Proving Temple's hypothesis for ¹A₁, ³B₁ and ¹B₁ in He₂H₂⁴⁺ (butterfly, R = 1.5 bohr)

Two electrons move in the continuum around fixed nuclei: two equilateral triangles of side R share the edge He(1)–He(2) and have their tips at H(1) and H(2), with a dihedral angle of 120°, where R = 1.5. In atomic units Ĥ = h₁ + h₂ + 1/r₁₂, with h = −∇²/2 − 2/r_He(1) − 2/r_He(2) − 1/r_H(1) − 1/r_H(2). Energies omit the nuclear repulsion, 4·2/1.5 + 4/1.5 + 1/2.25 ≈ 8.444. The point group is C2v, with He(1) at (0.75, 0, −0.22), He(2) at (−0.75, 0, −0.22), H(1) at (0, 1.13, 0.43) and H(2) at (0, −1.13, 0.43). In each of the sectors ¹A₁ (totally symmetric), ³B₁ (transforming like x) and ¹B₁, the levels are E₀ ≤ E₁ ≤ …, with each multiplet counted once. How much repulsion must a bound on E₁ keep for Temple's inequality to bound E₀?

Bounds are rounded outwards (lower ones and ρ down, upper ones up). Gaps and widths come from the printed numbers, and the gaps are rounded up.

For a normalized ψ of K symmetrized correlated Gaussians, λ = ⟨Ĥ⟩ is an upper bound and r = (Ĥ − λ)ψ is the residual. If λ < ρ ≤ E₁, then (Ĥ − E₀)(Ĥ − ρ) ≥ 0, which gives Temple's E₀ ≥ λ − ‖r‖²/(ρ − λ). Even with half its kinetic energy, h is certified to stay above −7.3. So with T the electrons' kinetic energy and any s > 0, Ĥ + c ≥ (T + s)/2 for c = 14.6 + s/2. Dividing the product by Ĥ + c discounts the residual's short wavelengths, and gives the weighted bound E₀ ≥ λ − μ(ρ + c)/(ρ − λ) for a certified μ ≥ 2⟨r|(T + s)⁻¹|r⟩. Both norms are rounded up far enough to cover the rounding of λ.

The states of h below −0.86 are counted by the eigenvalues above 1 of its Birman–Schwinger kernel. Expanding that in 2024 Sturmians, with a bound on the rest, shows that eigenvalue number 30 is at most 0.953, so there are only 29: 12×a₁ + 7×b₁ + 7×b₂ + 3×a₂. Gaussian orbitals |i⟩ approximate those, and 3×a₁ + b₂ + a₂ + 2×b₁ more, marked °, allow for correlation. Bounds on their residuals prove h ≥ Σ eᵢ|i⟩⟨i| − 0.86(1 − P), where P projects on all 36. These are the main ones used below, with their radius about the centre of charge, their mean inverse distance from each kind of centre (which shows where they sit) and their e:

orbital | √⟨r²⟩ | ⟨1/r_He(1)⟩ | ⟨1/r_H(1)⟩ | e
1a₁ | 0.951 | 1.36 | 0.75 | −5.092
1b₁ | 1.13 | 1.47 | 0.65 | −4.084
2a₁ | 1.47 | 0.77 | 0.82 | −2.942
3a₁ | 1.9 | 0.68 | 0.63 | −2.315
4a₁ | 2.0 | 0.69 | 0.55 | −2.131
2b₁ | 2.2 | 0.61 | 0.51 | −1.890
3b₁ | 2.5 | 0.57 | 0.41 | −1.738
6a₁ | 3.0 | 0.43 | 0.41 | −1.479
6b₁ | 4.0 | 0.34 | 0.31 | −1.069
8b₁° | 2.6 | 0.90 | 0.55 | −0.424
9b₁° | 2.6 | 1.15 | 0.51 | −0.275

Without repulsion a configuration has its bare energy, the sum of its e. A state with an electron outside P is only known to lie above −5.092 − 0.86 = −5.952, a ceiling on every bound from these orbitals. Bazley's projection restores part of the repulsion: by Cauchy–Schwarz, 1/r₁₂ is at least the operator that is (Q r₁₂ Q)⁻¹ on a set Q of configurations and 0 elsewhere, so that replacement lowers every level. A bound is set either by an eigenvalue of the matrix inside Q or by something left outside. Q starts from the lowest two configurations. Each later step adds the lowest one outside if that holds the bound down, and otherwise the one that gains most at that step. The first few give a certificate: with their bare energies D on a diagonal and a rounded matrix M ≥ Q r₁₂ Q, completing squares in D + M⁻¹ − x leaves as many negative ones as there are eigenvalues below x. That is done with the exact M⁻¹ and shown rounded, without terms under 0.0005, and rounding M and x can leave it a little below the table's row for the same configurations. The conclusions use each table's last row, and not these short certificates. Each table also shows how far below λ the two bounds on E₀ fall with that ρ, rounded up.

¹A₁ has 15·16/2 (a₁⊗a₁) + 9·10/2 (b₁⊗b₁) + 8·9/2 (b₂⊗b₂) + 4·5/2 (a₂⊗a₂) = 211 configurations. With K = 256 (98 s), λ = −9.20718957, ‖r‖² = 0.0727, s = 2, c = 15.6 and μ = 1.96×10⁻⁶.

added to Q | its bare energy | ρ set by | ρ | ρ − λ | Temple gap | weighted gap
nothing |  | (1b₁)² | −8.168 | 1.03918957 | 0.0700 | 0.00001402
(1a₁)² | −5.092 − 5.092 = −10.184 | (1b₁)² | −8.168 | 1.03918957 | 0.0700 | 0.00001402
(1b₁)² | −4.084 − 4.084 = −8.168 | 1a₁ 2a₁ | −8.034 | 1.17318957 | 0.0620 | 0.00001265
1a₁ 2a₁ | −5.092 − 2.942 = −8.034 | Q's matrix | −7.451 | 1.75618957 | 0.0414 | 0.00000910
1b₁ 3b₁ | −4.084 − 1.738 = −5.822 | Q's matrix | −7.442 | 1.76518957 | 0.0412 | 0.00000906
1a₁ 6a₁ | −5.092 − 1.479 = −6.571 | Q's matrix | −7.436 | 1.77118957 | 0.0411 | 0.00000904
1b₁ 9b₁° | −4.084 − 0.275 = −4.359 | Q's matrix | −7.431 | 1.77618957 | 0.0410 | 0.00000902
all 211 |  | Q's matrix | −7.388 | 1.81918957 | 0.0400 | 0.00000885

Dropping the repulsion already gives ρ > λ. For the first three, with x = −7.452:

rows of M | rows of M⁻¹, to four decimals | diagonal of D + M⁻¹ − x
1.218  −0.323  −0.091 | 0.8803  0.2053  0.0652 | −1.8517
−0.323  1.417  −0.100 | 0.2053  0.7568  0.0612 | 0.0408
−0.091  −0.100  1.543 | 0.0652  0.0612  0.6559 | 0.0739

The quadratic form is about −1.852(v₁ − 0.111v₂ − 0.035v₃)² + 0.0762(v₃ + 0.897v₂)² + 0.0022v₂². Outside Q nothing is below 1a₁ 3a₁ at −7.407, so E₁ ≥ −7.452, against the table's −7.451.

³B₁ has 15·9 (a₁⊗b₁) + 8·4 (b₂⊗a₂) = 167 configurations. With K = 256 (100 s), λ = −8.51111006, ‖r‖² = 0.0645, s = 5, c = 17.1 and μ = 1.01×10⁻⁶.

added to Q | its bare energy | ρ set by | ρ | ρ − λ | Temple gap | weighted gap
nothing |  | 1b₁ 2a₁ | −7.026 | 1.48511006 | 0.0435 | 0.00000686
1a₁ 1b₁ | −5.092 − 4.084 = −9.176 | 1b₁ 2a₁ | −7.026 | 1.48511006 | 0.0435 | 0.00000686
1b₁ 2a₁ | −4.084 − 2.942 = −7.026 | 1a₁ 2b₁ | −6.982 | 1.52911006 | 0.0422 | 0.00000669
1a₁ 2b₁ | −5.092 − 1.890 = −6.982 | 1a₁ 3b₁ | −6.830 | 1.68111006 | 0.0384 | 0.00000618
1a₁ 3b₁ | −5.092 − 1.738 = −6.830 | Q's matrix | −6.548 | 1.96311006 | 0.0329 | 0.00000543
1a₁ 6b₁ | −5.092 − 1.069 = −6.161 | Q's matrix | −6.542 | 1.96911006 | 0.0328 | 0.00000542
1a₁ 8b₁° | −5.092 − 0.424 = −5.516 | Q's matrix | −6.537 | 1.97411006 | 0.0327 | 0.00000541
all 167 |  | Q's matrix | −6.517 | 1.99411006 | 0.0324 | 0.00000537

Dropping the repulsion already gives ρ > λ. For the first three, with x = −6.546:

rows of M | rows of M⁻¹, to four decimals | diagonal of D + M⁻¹ − x
1.657  −0.007  −0.142 | 0.6068  −0.0002  0.0382 | −2.0232
−0.007  1.790  0.120 | −0.0002  0.5607  −0.0298 | 0.0807
−0.142  0.120  2.256 | 0.0382  −0.0298  0.4473 | 0.0113

The quadratic form is about −2.023(v₁ − 0.019v₃)² + 0.0807(v₂ − 0.370v₃)² + 0.0009v₃². Outside Q nothing is below 1a₁ 3b₁ at −6.830, so E₁ ≥ −6.83.

¹B₁ has 15·9 (a₁⊗b₁) + 8·4 (b₂⊗a₂) = 167 configurations. With K = 256 (85 s), λ = −7.9656303, ‖r‖² = 0.0716, s = 5, c = 17.1 and μ = 2.44×10⁻⁶.

added to Q | its bare energy | ρ set by | ρ | ρ − λ | Temple gap | weighted gap
nothing |  | 1b₁ 2a₁ | −7.026 | 0.9396303 | 0.0763 | 0.0000262
1a₁ 1b₁ | −5.092 − 4.084 = −9.176 | 1b₁ 2a₁ | −7.026 | 0.9396303 | 0.0763 | 0.0000262
1b₁ 2a₁ | −4.084 − 2.942 = −7.026 | 1a₁ 2b₁ | −6.982 | 0.9836303 | 0.0728 | 0.0000251
1a₁ 2b₁ | −5.092 − 1.890 = −6.982 | 1a₁ 3b₁ | −6.830 | 1.1356303 | 0.0631 | 0.0000221
1a₁ 3b₁ | −5.092 − 1.738 = −6.830 | Q's matrix | −6.565 | 1.4006303 | 0.0512 | 0.0000184
1a₁ 6b₁ | −5.092 − 1.069 = −6.161 | Q's matrix | −6.560 | 1.4056303 | 0.0510 | 0.0000183
1b₁ 4a₁ | −4.084 − 2.131 = −6.215 | Q's matrix | −6.557 | 1.4086303 | 0.0509 | 0.0000183
all 167 |  | Q's matrix | −6.537 | 1.4286303 | 0.0502 | 0.0000181

Dropping the repulsion already gives ρ > λ. For the first three, with x = −6.565:

rows of M | rows of M⁻¹, to four decimals | diagonal of D + M⁻¹ − x
1.010  −0.149  −0.160 | 1.0184  0.1004  0.0848 | −1.5926
−0.149  1.735  −0.265 | 0.1004  0.5969  0.0780 | 0.1359
−0.160  −0.265  2.234 | 0.0848  0.0780  0.4630 | 0.0460

The quadratic form is about −1.593(v₁ − 0.063v₂ − 0.053v₃)² + 0.142(v₂ + 0.586v₃)² + 0.0016v₃². Outside Q nothing is below 1a₁ 3b₁ at −6.830, so E₁ ≥ −6.83.

Below, E₀ is enclosed by λ and the smallest gap. Separate Ritz calculations bound E₁ from above. The width of E₀'s enclosure is given relative to the ionization energy (the ion's ground energy, from a separate trial function, less this level's upper bound: −5.091 + 9.207 = 4.116 for ¹A₁, −5.091 + 8.511 = 3.420 for ³B₁, −5.091 + 7.965 = 2.874 for ¹B₁).

sector | leading configurations of E₀ → E₁ (uncertified) | E₀ | width | E₁ | E₁ − E₀
¹A₁ | (1a₁)² (96%) → 1a₁ 2a₁ (55%) | [−9.20719842, −9.20718957] | 0.00022% | [−7.388, −7.349] | [1.819, 1.859]
³B₁ | 1a₁ 1b₁ (over 99%) → 1a₁ 2b₁ (83%) | [−8.51111543, −8.51111006] | 0.00016% | [−6.517, −6.505] | [1.994, 2.007]
¹B₁ | 1a₁ 1b₁ (95%) → 1a₁ 2b₁ (68%) | [−7.9656484, −7.9656303] | 0.00063% | [−6.537, −6.525] | [1.428, 1.441]

The second Ritz value of ψ's Gaussians, −7.341 in ¹A₁, −6.456 in ³B₁ and −6.456 in ¹B₁, is above E₁ and would be a false ρ. The lowest triplet is ³B₁, as the same methods give ³B₂ ≥ −7.669, ³A₁ ≥ −7.424 and ³A₂ ≥ −6.664.